Casimir bounds for Ni₈ as an 8-site fragment of the face-centred cubic lattice

All 8 sites are Ni²⁺ (s = 1). H = Σ J Sᵢ·Sⱼ over 17 bonds (model values, cm⁻¹):
J = 10 on 1–3, 1–4, 1–5, 2–3, 2–4, 2–6, 3–4, 3–5, 3–6, 4–5, 4–6, 4–7, 4–8, 5–7, 5–8, 6–8, 7–8
Bound E₀, the lowest of its 6561 energies, by splitting H into solvable pieces.

Bounds are rounded outwards (lower ones down, upper ones up). Gaps, the slack and its shares come from the printed numbers.

If H is a sum of pieces, E₀ is at least the sum of their lowest eigenvalues. S(A) sums the spins on the sites A, so S(A)² = Σ s(s+1) + 2Σ Sᵢ·Sⱼ. Two such spins of sizes a and b, coupled to c (written a ⊗ b → c), have S(A)·S(B) = [c(c+1) − a(a+1) − b(b+1)]/2. Images are under (2 7)(3 5)(6 8).

Minimizing each bond, E₀ ≥ −17×10×1×(1 + 1) = −340. That would need S₄·S(1,2,3,5,6,7,8) = −7×2 = −14, below its minimum −8.

A star is a site with some of its neighbours. A linear program shares the couplings among stars:
  5 S₄·S(1,2,3,5,6,7,8) ≥ −5×1×(7 + 1) = −40
  5 S₃·S(1,2,4,5,6) ≥ −5×1×(5 + 1) = −30; likewise S₅·S(1,3,4,7,8)
  5 S₆·S(2,3,4,8) ≥ −5×1×(4 + 1) = −25; likewise S₈·S(4,5,6,7)
  5 S₁·S(3,4,5) ≥ −5×1×(3 + 1) = −20
  5 S₂·S(3,4,6) ≥ −5×1×(3 + 1) = −20; likewise S₇·S(4,5,8)
Pairs in several pieces get their full J: 2×5 = 10 on 1–3, 1–4, 2–3, 2–4, 2–6, 3–4, 3–5, 3–6, 4–6, 6–8 (and pairs equivalent by symmetry). So E₀ ≥ −40 − 2×30 − 2×25 − 20 − 2×20 = −210. No weights do better: ⟨Sᵢ·Sⱼ⟩ = −1.5 on 1–3, 1–5, 3–5; −1 on 1–4, 2–3, 3–4, 3–6, 4–5, 5–7, 5–8, 6–8; −1.25 on 2–4, 4–6, 4–7, 4–8; −1.75 on 2–6, 7–8 obeys all such inequalities at this energy. But it makes S(1,3,4,5)² = 8 + 2×(−3×1.5 − 3×1) = −7, below its minimum 0.

Adding triangles and tetrahedra:
  2.5 S(1,3,4,5)² ≥ 0
  2.5 S(2,3,4,6)² ≥ 0; likewise S(4,5,7,8)²
  5 S₄·S(1,2,7) ≥ −5×1×(3 + 1) = −20
  2.5 S(1,3,5)² ≥ 0
  2.5 S(2,3,6)² ≥ 0; likewise S(5,7,8)²
  2.5 S(4,6,8)² ≥ 0
  5 S₆·S₈ ≥ −5×1×(1 + 1) = −10
Pairs in several pieces get their full J: 2×5 = 10 on 1–3, 1–4, 2–3, 2–4, 2–6, 3–4, 3–5, 3–6, 4–6, 6–8 (and pairs equivalent by symmetry). Subtract the squares' s(s+1) terms, 60×2 = 120. So E₀ ≥ −20 − 10 − 120 = −150. Bicliques such as S(3,4)·S(1,2,5,6) gain nothing.

S(A)², S(B)² and S(A)·S(B) commute, so mixed pieces are solvable too, bonded or not:
  5 S₃·S(1,2,4,5,6) + 1.25 S(1,2,4,5,6)² is least at 1 ⊗ 2 → 1: 5×(−3) + 1.25×6 = −7.5 [2 images]
  −2.5 S₆·S(1,4,5,7) + 1.25 S(1,4,5,7)² is least at 1 ⊗ 1 → 2: −2.5×1 + 1.25×2 = 0 [2 images]
  5 S₆·S(2,3,4,8) + 1.25 S(2,3,4,8)² is least at 1 ⊗ 2 → 1: 5×(−3) + 1.25×6 = −7.5 [2 images]
  −2.5 S₃·S(4,7,8) + 1.25 S(4,7,8)² is least at 1 ⊗ 1 → 2: −2.5×1 + 1.25×2 = 0 [2 images]
  −5 S₁·S₂ ≥ −5×1×1 = −5; likewise S₁·S₇
Pairs in several pieces get their full J: 2×2.5 − 5 = 0 on 1–2; 5 + 2×2.5 = 10 on 1–3, 2–3, 2–6; 4×2.5 = 10 on 1–4, 2–4; 2.5 − 2.5 = 0 on 1–6, 2–5, 2–8; 5 + 3×2.5 − 2.5 = 10 on 3–4, 4–6; 2×5 = 10 on 3–5, 3–6, 6–8; 2×2.5 − 2×2.5 = 0 on 3–8 (and pairs equivalent by symmetry). Subtract the squares' s(s+1) terms, 40×2 = 80. So E₀ ≥ −2×7.5 − 2×7.5 − 2×5 − 80 = −120.

Any state's mean energy bounds E₀ from above. A collinear state with 4, 5, 6 down frustrates 1–3, 2–3, 4–5, 4–6, 7–8 and gives −12×10 + 5×10 = −70. In a coupled state Sᵢ acts as gᵢS(A) (projection theorem), with g = 1 at first. Joining A to B adds the energy K times the product S(A)·S(B), where K = Σ J gᵢgⱼ over the bonds between them:
  Align S(1,2) to 2: g = 1/2.
  Align S(5,6) to 2: g = 1/2.
  S(5,6) with S₈, 2 ⊗ 1 → 1: product (2 − 6 − 2)/2 = −3, K = 2×10×(1/2) = 10, energy −30; g scales by (6 − 3)/2 = 3/2 and −1/2.
  S₃ with S(5,6,8), 1 ⊗ 1 → 1: product (2 − 2 − 2)/2 = −1, K = 2×10×(3/4) = 15, energy −15; g scales by 1/2 and 1/2.
  S(1,2) with S(3,5,6,8), 2 ⊗ 1 → 1: product (2 − 6 − 2)/2 = −3, K = 2×10×(1/2)×(1/2) + 2×10×(3/8)×(1/2) = 8.75, energy −26.25; g scales by (6 − 3)/2 = 3/2 and −1/2.
  S(1,2,3,5,6,8) with S₇, 1 ⊗ 1 → 2: product (6 − 2 − 2)/2 = 1, K = 10×(−3/16) + 10×(1/8) = −0.625, energy −0.625; g scales by 1/2 and 1/2.
  S(1,2,3,5,6,7,8) with S₄, 2 ⊗ 1 → 1: product (2 − 6 − 2)/2 = −3, K = 2×10×(3/8) + 10×(−1/8) + 2×10×(−3/32) + 10×(1/2) + 10×(1/16) = 10, energy −30.
So E₀ ≤ −2×30 − 15 − 26.25 − 0.625 = −101.875, with S = 1.

method | certified E₀ | relative gap to −107.41
17 bonds | ≥ −340.00 | 217%
+ 206 stars | ≥ −210.00 | 95.5%
+ 16 triangles and tetrahedra | ≥ −150.00 | 40%
+ 36 bicliques | ≥ −150.00 | 40%
10 pieces as above | ≥ −120.00 | 12%
best mixed pieces found (0.1 s) | ≥ −114.97 | 7.0%
SDP, ⟨O†O⟩ ≥ 0 for O linear in the spins (16 moments, <0.1 s) | ≥ −147.49 | 37%
SDP, O quadratic (230 moments, <0.1 s) | ≥ −110.84 | 3.2%
collinear | ≤ −70.00 | 35%
coupled | ≤ −101.87 | 5.2%
diagonalization (blocks ≤ 280, <0.1 s) | −107.42 to −107.41 | 0

Uncertified ⟨Sᵢ·Sⱼ⟩, averaged over images, in the ground state (coupled state in brackets): −0.719 (−0.656) on 1–3, −1.212 (−1.125) on 1–4, −0.853 (−0.469) on 2–3, −1.241 (−1.313) on 2–4, −0.134 (−0.219) on 2–6, 0.440 (0.328) on 3–4, −0.723 (−0.750) on 3–5, −1.020 (−1.125) on 3–6, −0.092 (0.047) on 4–6, −1.565 (−1.500) on 6–8. The last split's slack, −107.41 + 120 = 12.59, divides among its pieces by how far their means in that state (from unrounded correlations) exceed their minima:
piece | mean | minimum | share with images
5 S₃·S(1,2,4,5,6) + 1.25 S(1,2,4,5,6)² | −5.86 | −7.5 | 26%
−2.5 S₃·S(4,7,8) + 1.25 S(4,7,8)² | 1.64 | 0 | 26%
−2.5 S₆·S(1,4,5,7) + 1.25 S(1,4,5,7)² | 1.17 | 0 | 19%
5 S₆·S(2,3,4,8) + 1.25 S(2,3,4,8)² | −6.33 | −7.5 | 19%
−5 S₁·S₂ | −4.33 | −5 | 11%
Rounding makes the shares total 101%.

Diagonalization finds S = 1 for the ground state. It puts other total spins, led by 2, above −104.23, so at least 3.18 cm⁻¹ higher.